Two-electron density-matrix bounds for SiF⁺ at 1.9 Å, (8e, 7o)

The bond is stretched from 1.57 to 1.9 Å. H is the Coulomb Hamiltonian of 8 electrons in the 7 natural orbitals of a ¹A₁ CASSCF/cc-pVDZ solution, with 7 inner orbitals (5 a₁, 1 b₁, 1 b₂) kept full. This finite model is defined by its integrals in double precision, and its lower bounds say nothing about the continuum.

Orbitals (C2v labels; main atomic weights; outer means beyond the valence shells):
1 (a₁): F 2sσ
2 (b₁), 3 (b₂): F 2pπ
4 (a₁): σ; F 2p 78%, Si 3p 18%
5 (a₁): σ*; Si 3p 48%, F 2p 13%, non-valence 32%
6 (b₁), 7 (b₂): partly outer F pπ

The determinant Φ with occupations |2222000⟩ lies at −388.0399 hartree. E is H's lowest singlet eigenvalue, in millihartree (mEh) from there, and −E will be called the correlation energy. How closely does each positivity condition bound E, and what does it forbid?

Energy bounds are rounded outwards (lower ones down, upper ones up). The gaps and percentages that follow come from the printed numbers, and are rounded down where marked ≥.

⟨H⟩ is linear in the one- and two-electron density matrices (the moments), so its minimum under conditions that every state obeys is a lower bound, here certified in interval arithmetic. The minimizing moments are called the optimum. With annihilators a, occupations n = a†a and their total N, ⟨B†B⟩ ≥ 0 for any linear combination B of monomials aa (D), a†a† (Q) or a†a (G). For aaa (T1) or a†aa (T2), the three-electron terms cancel in ⟨B†B + BB†⟩ ≥ 0. The moments are spin-invariant, and obey the sum rules ⟨X(N − 8)⟩ = ⟨XS_z⟩ = 0 for X = 1 or a†a. So the 8 electrons form 10 singlet and 18 triplet pairs, and the 6 holes 6 and 9. The 209 distinct moments fill blocks of these sizes.
operators | A₁ | A₂ | B₁ | B₂
D, Q, spin 0 | 12 | 4 | 6 | 6
D, Q, spin 1 | 5 | 4 | 6 | 6
G, spin 0 | 17 | 8 | 12 | 12
G, spin 1 | 17 | 8 | 12 | 12
T1, spin 1/2 | 32 | 24 | 28 | 28
T1, spin 3/2 | 7 | 12 | 8 | 8
T2, spin 1/2 | 99 | 72 | 86 | 86
T2, spin 3/2 | 39 | 36 | 36 | 36

H couples Φ by V = 285 mEh to a function with occupations |2121110⟩ that lies Δ = 2287 above it, so those two alone reach about Δ/2 − √(V² + Δ²/4) = −35. Full CI (142 ¹A₁ functions) gives a state Ψ with the leading weights |2222000⟩ 0.959, |2121110⟩ 0.0082, |2211101⟩ 0.0082, |2220200⟩ 0.0076, |2112011⟩ 0.0067, |2022020⟩ 0.0039 and occupations 1.999, 1.975, 1.975, 1.967, 0.034, 0.025, 0.025. Ψ proves E ≤ −118.651 and is numerically exact, so a lower bound's gap to that is its own slack. Among cheaper upper bounds, CISD (30 functions) gives −112.4, CISDT (72 functions) gives −113.8 and CISDTQ (121 functions) gives −118.41.

In the ladder, Pauli caps each spin orbital at one electron. An eigenvalue is the least value of a condition's mean square over B with coefficients of norm 1, and the last column has those below −10⁻⁵ of the next two conditions, at each optimum.
conditions | E ≥ | gap | gap over −E | seconds | eigenvalues
D | −5694 | 5575.349 | 4699% | 0.02 | Q −1.9, G −6.1
D+Pauli | −3042 | 2923.349 | 2464% | 0.02 | Q −1.0, G −3.2
DQ | −722 | 603.349 | 509% | 0.03 | G −1.0, T1 −0.21
DG | −132.13 | 13.479 | 11% | 0.04 | Q −0.024, T1 −0.015
DQG | −121.49 | 2.839 | 2.4% | 0.06 | T1 −0.00055, T2 −0.00082
DQG+T1 | −121.09 | 2.439 | 2.1% | 0.1 | T2 −0.00067
DQG+T2 | −119.026 | 0.375 | 0.32% | 0.5 | –
DQG+T1+T2 | −119.026 | 0.375 | 0.32% | 0.6 | –

D alone lets orbital 1 [F 2sσ] hold 3.87 electrons, and Pauli closes 48% of the D gap.

The D+Pauli optimum violates Q, for example on orbitals 1 [F 2sσ] and 4 [σ]. Take B₁ = a†₁↑a†₁↓ and B₂ = a†₄↑a†₄↓.
rounded mean of | Ψ | D+Pauli
B₁†B₁ = (1−n₁↑)(1−n₁↓) = 1 − n₁↑ − n₁↓ + n₁↑n₁↓ | 0.000 | 1.110
B₂†B₂ = (1−n₄↑)(1−n₄↓) = 1 − n₄↑ − n₄↓ + n₄↑n₄↓ | 0.008 | 1.103
B₁†B₂ = a₁↓a₁↑a†₄↑a†₄↓ = a†₄↑a†₄↓a₁↓a₁↑ | 0.001 | −2.105
For B = B₁ + B₂, the last column gives ⟨B†B⟩ = 1.110 + 1.103 − 2×2.105 = −1.997, against 0.010 in Ψ. In all, Q closes 79% of the D+Pauli gap. Imposing this 2×2 block alone gives E ≥ −2928, or 4.9% of the gain from Q. All of Q on these 2 orbitals gives E ≥ −2671, or 16% of that gain.

The DQ optimum violates G, for example on orbitals 2 [F 2pπ], 4 [σ], 5 [σ*] and 6 [partly outer F pπ]. Take B₁ = a†₅↓a₄↓, B₂ = a†₆↑a₂↑ and B₃ = a†₄↑a₅↑.
rounded mean of | Ψ | DQ
B₁†B₁ = n₄↓(1−n₅↓) = n₄↓ − n₄↓n₅↓ | 0.982 | 0.904
B₂†B₂ = n₂↑(1−n₆↑) = n₂↑ − n₂↑n₆↑ | 0.987 | 0.903
B₃†B₃ = (1−n₄↑)n₅↑ = n₅↑ − n₄↑n₅↑ | 0.016 | 0.096
B₁†B₂ = a†₄↓a₅↓a†₆↑a₂↑ = −a†₄↓a†₆↑a₅↓a₂↑ | −0.009 | −0.002
B₁†B₃ = a†₄↓a₅↓a†₄↑a₅↑ = a†₄↑a†₄↓a₅↓a₅↑ | −0.088 | −0.294
B₂†B₃ = a†₂↑a₆↑a†₄↑a₅↑ = −a†₂↑a†₄↑a₆↑a₅↑ | 0.039 | 0.292
For B = B₁ − B₂ + 3B₃, the last column gives ⟨B†B⟩ = 0.904 + 0.903 + 9×0.096 + 2×0.002 − 6×0.294 − 6×0.292 = −0.841, against 1.369 in Ψ. In all, G closes 99.5% of the DQ gap. Imposing this 3×3 block alone gives E ≥ −686, or 6.0% of the gain from G. All of G on these 4 orbitals gives E ≥ −477, or 41% of that gain.

The DG optimum violates Q, for example on orbitals 1 [F 2sσ], 4 [σ] and 5 [σ*]. Take B₁ = a†₅↑a†₅↓, B₂ = a†₄↑a†₄↓ and B₃ = a†₁↑a†₁↓.
rounded mean of | Ψ | DG
B₁†B₁ = (1−n₅↑)(1−n₅↓) = 1 − n₅↑ − n₅↓ + n₅↑n₅↓ | 0.974 | 0.974
B₂†B₂ = (1−n₄↑)(1−n₄↓) = 1 − n₄↑ − n₄↓ + n₄↑n₄↓ | 0.008 | 0.010
B₃†B₃ = (1−n₁↑)(1−n₁↓) = 1 − n₁↑ − n₁↓ + n₁↑n₁↓ | 0.000 | 0.002
B₁†B₂ = a₅↓a₅↑a†₄↑a†₄↓ = a†₄↑a†₄↓a₅↓a₅↑ | −0.088 | −0.099
B₁†B₃ = a₅↓a₅↑a†₁↑a†₁↓ = a†₁↑a†₁↓a₅↓a₅↑ | −0.011 | −0.044
B₂†B₃ = a₄↓a₄↑a†₁↑a†₁↓ = a†₁↑a†₁↓a₄↓a₄↑ | 0.001 | −0.002
For B = B₁ + 5B₂ + 5B₃, the last column gives ⟨B†B⟩ = 0.974 + 25×0.010 + 25×0.002 − 10×0.099 − 10×0.044 − 50×0.002 = −0.256, against 0.234 in Ψ. In all, Q closes 79% of the DG gap. Imposing this 3×3 block alone gives E ≥ −130.39, or 16% of the gain from Q. All of Q on these 3 orbitals gives E ≥ −130.05, or 20% of that gain.

The DQG optimum violates T1, for example on orbitals 2, 3 [F 2pπ] and 6, 7 [partly outer F pπ]. Take B₁ = a₇↑a₃↑a₂↓ and B₂ = a₆↑a₂↓a₂↑ (braces are anticommutators).
rounded mean of | Ψ | DQG
{B₁†, B₁} = n₂↓n₃↑n₇↑ + (1−n₂↓)(1−n₃↑)(1−n₇↑) = 1 − n₂↓ − n₃↑ − n₇↑ + n₂↓n₃↑ + n₂↓n₇↑ + n₃↑n₇↑ | 0.00056 | 0.00022
{B₂†, B₂} = n₂↑n₂↓n₆↑ + (1−n₂↑)(1−n₂↓)(1−n₆↑) | 0.00040 | −0.00006
{B₁†, B₂} = −[n₂↓ + (1−n₂↓)]a†₃↑a†₇↑a₆↑a₂↑ = −a†₃↑a†₇↑a₆↑a₂↑ | 0.00014 | 0.00025
The last column's −0.00006 for B₂ is already impossible, and the cross term makes it worse. For B = B₁ − B₂, ⟨B†B + BB†⟩ = 0.00022 − 0.00006 − 2×0.00025 = −0.00034, against 0.00068 in Ψ. In all, T1 closes 14% of the DQG gap. Imposing this 2×2 block alone gives E ≥ −121.47, or 5.0% of the gain from T1. All of T1 on these 4 orbitals gives E ≥ −121.44, or 13% of that gain.

The DQG optimum violates T2, for example on orbitals 2, 3 [F 2pπ], 5 [σ*] and 6, 7 [partly outer F pπ]. Take B₁ = a†₅↓a₆↑a₂↑ and B₂ = a†₅↓a₇↑a₃↑.
rounded mean of | Ψ | DQG
{B₁†, B₁} = n₂↑(1−n₅↓)n₆↑ + (1−n₂↑)n₅↓(1−n₆↑) = n₅↓ − n₂↑n₅↓ + n₂↑n₆↑ − n₅↓n₆↑ | 0.00046 | −0.00009
{B₂†, B₂} = n₃↑(1−n₅↓)n₇↑ + (1−n₃↑)n₅↓(1−n₇↑) | 0.00046 | −0.00009
{B₁†, B₂} = [(1−n₅↓) + n₅↓]a†₂↑a†₆↑a₇↑a₃↑ = a†₂↑a†₆↑a₇↑a₃↑ | −0.00014 | −0.00025
The last column's −0.00009 for B₁ is already impossible, and the cross term makes it worse. For B = B₁ + B₂, ⟨B†B + BB†⟩ = −0.00009 − 0.00009 − 2×0.00025 = −0.00068, against 0.00064 in Ψ. In all, T2 closes 87% of the DQG gap. Imposing this 2×2 block alone gives E ≥ −121.46, or 1.2% of the gain from T2. All of T2 on these 5 orbitals gives E ≥ −121.41, or 3.2% of that gain.

The DQG+T1 optimum violates T2, for example on orbitals 1 [F 2sσ], 2 [F 2pπ], 5 [σ*] and 6 [partly outer F pπ]. Take B₁ = a†₂↓a₆↑a₁↑ and B₂ = a†₁↓a₅↑a₁↑.
rounded mean of | Ψ | DQG+T1
{B₁†, B₁} = n₁↑(1−n₂↓)n₆↑ + (1−n₁↑)n₂↓(1−n₆↑) = n₂↓ − n₁↑n₂↓ + n₁↑n₆↑ − n₂↓n₆↑ | 0.00484 | 0.00501
{B₂†, B₂} = n₁↑(1−n₁↓)n₅↑ + (1−n₁↑)n₁↓(1−n₅↑) | 0.00006 | 0.00000
{B₁†, B₂} = −[n₁↑ + (1−n₁↑)]a†₁↓a†₆↑a₅↑a₂↓ = −a†₁↓a†₆↑a₅↑a₂↓ | −0.00035 | −0.00057
In the last column B₂ has a mean square of about zero, which by Cauchy–Schwarz leaves no room for such a cross term. For B = B₁ + 6B₂, ⟨B†B + BB†⟩ = 0.00501 + 36×0.00000 − 12×0.00057 = −0.00183, against 0.00280 in Ψ. In all, T2 closes 85% of the DQG+T1 gap. Imposing this 2×2 block alone gives E ≥ −121.07, or 1.0% of the gain from T2. All of T2 on these 4 orbitals gives E ≥ −120.99, or 4.8% of that gain.

The optima's moments, here and above, are uncertified. In this selection, n with no arrow counts both spins, and S is an orbital's spin.
rounded mean of | Ψ | DQG+T1+T2 | DQG+T1 | DQG | DQ
n₁ | 1.999 | 1.999 | 1.999 | 1.999 | 2.000
n₂, n₃ | 1.975 | 1.975 | 1.974 | 1.974 | 1.805
n₄ | 1.967 | 1.966 | 1.965 | 1.965 | 1.809
n₅ | 0.034 | 0.035 | 0.036 | 0.037 | 0.192
n₆, n₇ | 0.025 | 0.025 | 0.026 | 0.026 | 0.195
a†₅↑a†₅↓a₄↓a₄↑ | −0.088 | −0.088 | −0.092 | −0.093 | −0.294
a†₆↑a†₆↓a₂↓a₂↑ | −0.063 | −0.064 | −0.066 | −0.066 | −0.290
a†₅↑a†₅↓a₂↓a₂↑ | −0.012 | −0.012 | −0.012 | −0.009 | 0.001
S₄·S₅ | −0.012 | −0.011 | −0.012 | −0.012 | −0.001
S₂·S₆ | −0.011 | −0.011 | −0.011 | −0.011 | −0.005

So −119.026 ≤ E ≤ −118.651. CISD provably holds at least 112.4/121.49 ≥ 92.5% of the correlation energy by DQG, and 112.4/119.026 ≥ 94.4% by DQG+T1+T2.